Lower bounds from spin-reflection positivity for 1,4-naphthoquinodimethane in the Pariser–Parr–Pople model

The molecule is C₁₂H₁₀, with the SMILES C=C1C=CC(=C)C2=CC=CC=C12. Its 12 carbons, numbered in that order, have one π orbital each, and the 13 bonds are 1–2–3–4–5–6, 7–8–9–10–11–12, 2–12, 5–7 and 7–12. The Hamiltonian is H = −Σ tᵢⱼhᵢⱼ + U Σ nᵢ↑nᵢ↓ + Σ Vᵢⱼ(nᵢ − 1)(nⱼ − 1), where hᵢⱼ = Σσ (c†ᵢσ cⱼσ + h.c.) hops along a bond. The hopping tᵢⱼ is 2.6 eV on 1–2, 3–4 and 5–6, 2.2 eV on 2–3, 2–12, 4–5 and 5–7, and 2.4 eV on the other bonds, with U = 8 eV. The geometry is idealized as flat, with bonds of 1.4 Å, regular rings and radial bonds from the rings. The last sum has each pair of atoms once. At r Å apart, Vᵢⱼ is the screened form U/(2√(1 + 0.6117r²)) rounded to 0.01 eV, which at the shortest distances gives 2.70 eV at 1.40 Å, 1.87 eV at 2.42 Å and 1.66 eV at 2.80 Å.

E(M) is the lowest energy of this finite lattice model with 12 π electrons and Sᶻ = M, that is, with total spin at least M. We certify these energies and the spin gap.

Bounds are rounded outwards (lower ones down, upper ones up), unless marked ≈. Differences and percentages come from the printed numbers, and errors marked < are rounded up.

Atoms 1, 3, 5, 8, 10 and 12 form one sublattice, against six in the other, and we start from half the difference, M = 0. Exchange particles and holes for the down spins, with a sign on one sublattice. A state becomes a 924×924 matrix W, indexed by the occupations a of six up electrons and b of six down holes. H acts as L(W) = TW + WT + D∘W, where T is the spinless hopping, ∘ multiplies entries, and D(a, b) = ½Σᵢⱼ Vᵢⱼ(aᵢ − bᵢ)(aⱼ − bⱼ) with Vᵢᵢ = 8 eV. Moving one electron from atom 1 to 2 costs D = 8 − 2.7 = 5.3 eV. The matrix V has no eigenvalue below 4.55 eV, so the cross term −a·Vb is minus a Gram matrix.

Replacing a Hermitian W by |W| can't raise that term and changes no other, so some lowest state has W₀ ⪰ 0 (Lieb). If W ≻ 0 and L(W) ⪰ eW, then E(0) tr(W₀W) = tr(W₀L(W)) ≥ e tr(W₀W). This matrix form of Barta's bound needs only 924×924 factorizations for 853,776 amplitudes. The Hückel levels are ±5.6212, ±4.1024, ±3.7475, ±2.4664, ±2.1186 and ±1.0762 eV. W = 1 has L(W) = 2T, so the lowest six give e ≈ 2×(−19.1323) = −38.2646 eV. The best determinant found gives −22.17871 eV and a converged Lanczos vector −24.66768 eV. Errors below are measured from the latter, as shares of the correlation energy between the two, 2.48897 eV.

The matrix exp(−βT) is a projected spin-density-wave state, and multiplying its entries by exp(−gD), a Jastrow factor, keeps it positive (β and g are in 1/eV). With tr W² = 1 and δ = 10⁻⁷ added to the diagonal, the largest e and the Rayleigh quotient bracket E(0) (a dash is below −100):

β | g = 0 | g = 0.02 | g = 0.05 | g = 0.07 | g = 0.1
0.2 | [−27.3, −19.7] | [−27.8, −18.9] | [−28.7, −17.5] | [−29.3, −16.5] | [−30.2, −14.9]
0.4 | [–, −22.8] | [−64, −23.1] | [−25.9, −23.0] | [−26.2, −22.6] | [−27.1, −21.5]
0.5 | [–, −22.9] | [−93, −23.5] | [−30.2, −23.88] | [−25.61, −23.71] | [−26.5, −22.9]
1 | [–, −22.2] | [–, −23.2] | [−59, −24.20] | [−46, −24.47] | [−41, −24.33]
2 | [–, −21.8] | [–, −22.9] | [–, −23.99] | [−94, −24.32] | [−75, −24.27]
5 | [–, −21.8] | [–, −22.9] | [–, −23.97] | [–, −24.30] | [–, −24.26]

The best lower bound here, at β = 0.5 and g = 0.07, errs by 38%, and the best upper bound, at β = 1 and g = 0.07, by 7.9%. The latter state's own lower bound is worse than that of W = 1. Lanczos vectors grown from W = 1 needn't be positive, so δ is tuned for their lower bounds.

steps | least eigenvalue of W | δ | E(0) ≥ | error | E(0) ≤ | error
4 | −0.04 | 0.1 | −31.04 | 256% | −19.027 | 227%
8 | −0.01 | 0.1 | −27.26 | 104% | −23.978 | 28%
12 | −0.002 | 0.03 | −28.91 | 170% | −24.640 | 1.1%
16 | −4×10⁻⁴ | 0.003 | −27.70 | 122% | −24.6665 | 0.047%
24 | −9×10⁻⁶ | 10⁻⁴ | −24.78 | 4.5% | −24.66768 | <0.0005%

After 73 Lanczos steps, W's eigenvalues begin 0.870, 0.269, 0.188, 0.179 and 0.158, and two of the 924 are below 10⁻⁷. With δ = 10⁻⁹ it proves −24.66770 ≤ E(0) ≤ −24.66768 eV, in 12 s. Other sectors go the same way.

M | size of W | free electrons | E(M) ≥ | E(M) ≤ | E(M) − E(M − 1)
0 | 924 | −38.2646 | −24.6677 | −24.6676 | –
1 | 792 | −36.1122 | −23.1437 | −23.1436 | [1.5239, 1.5241]
2 | 495 | −31.8750 | −20.3774 | −20.3773 | [2.7662, 2.7664]
3 | 220 | −26.9422 | −16.8119 | −16.8118 | [3.5654, 3.5656]
4 | 66 | −19.4472 | −12.0146 | −12.0145 | [4.7972, 4.7974]
5 | 12 | −11.2424 | −6.8482 | −6.8481 | [5.1663, 5.1665]
6 | 1 | 0.0000 | 0.0000 | 0.0000 | [6.8481, 6.8482]

So the ground state is a singlet, and the lowest state of higher spin is 1.5239 to 1.5241 eV above it, against 2.1524 eV for free electrons.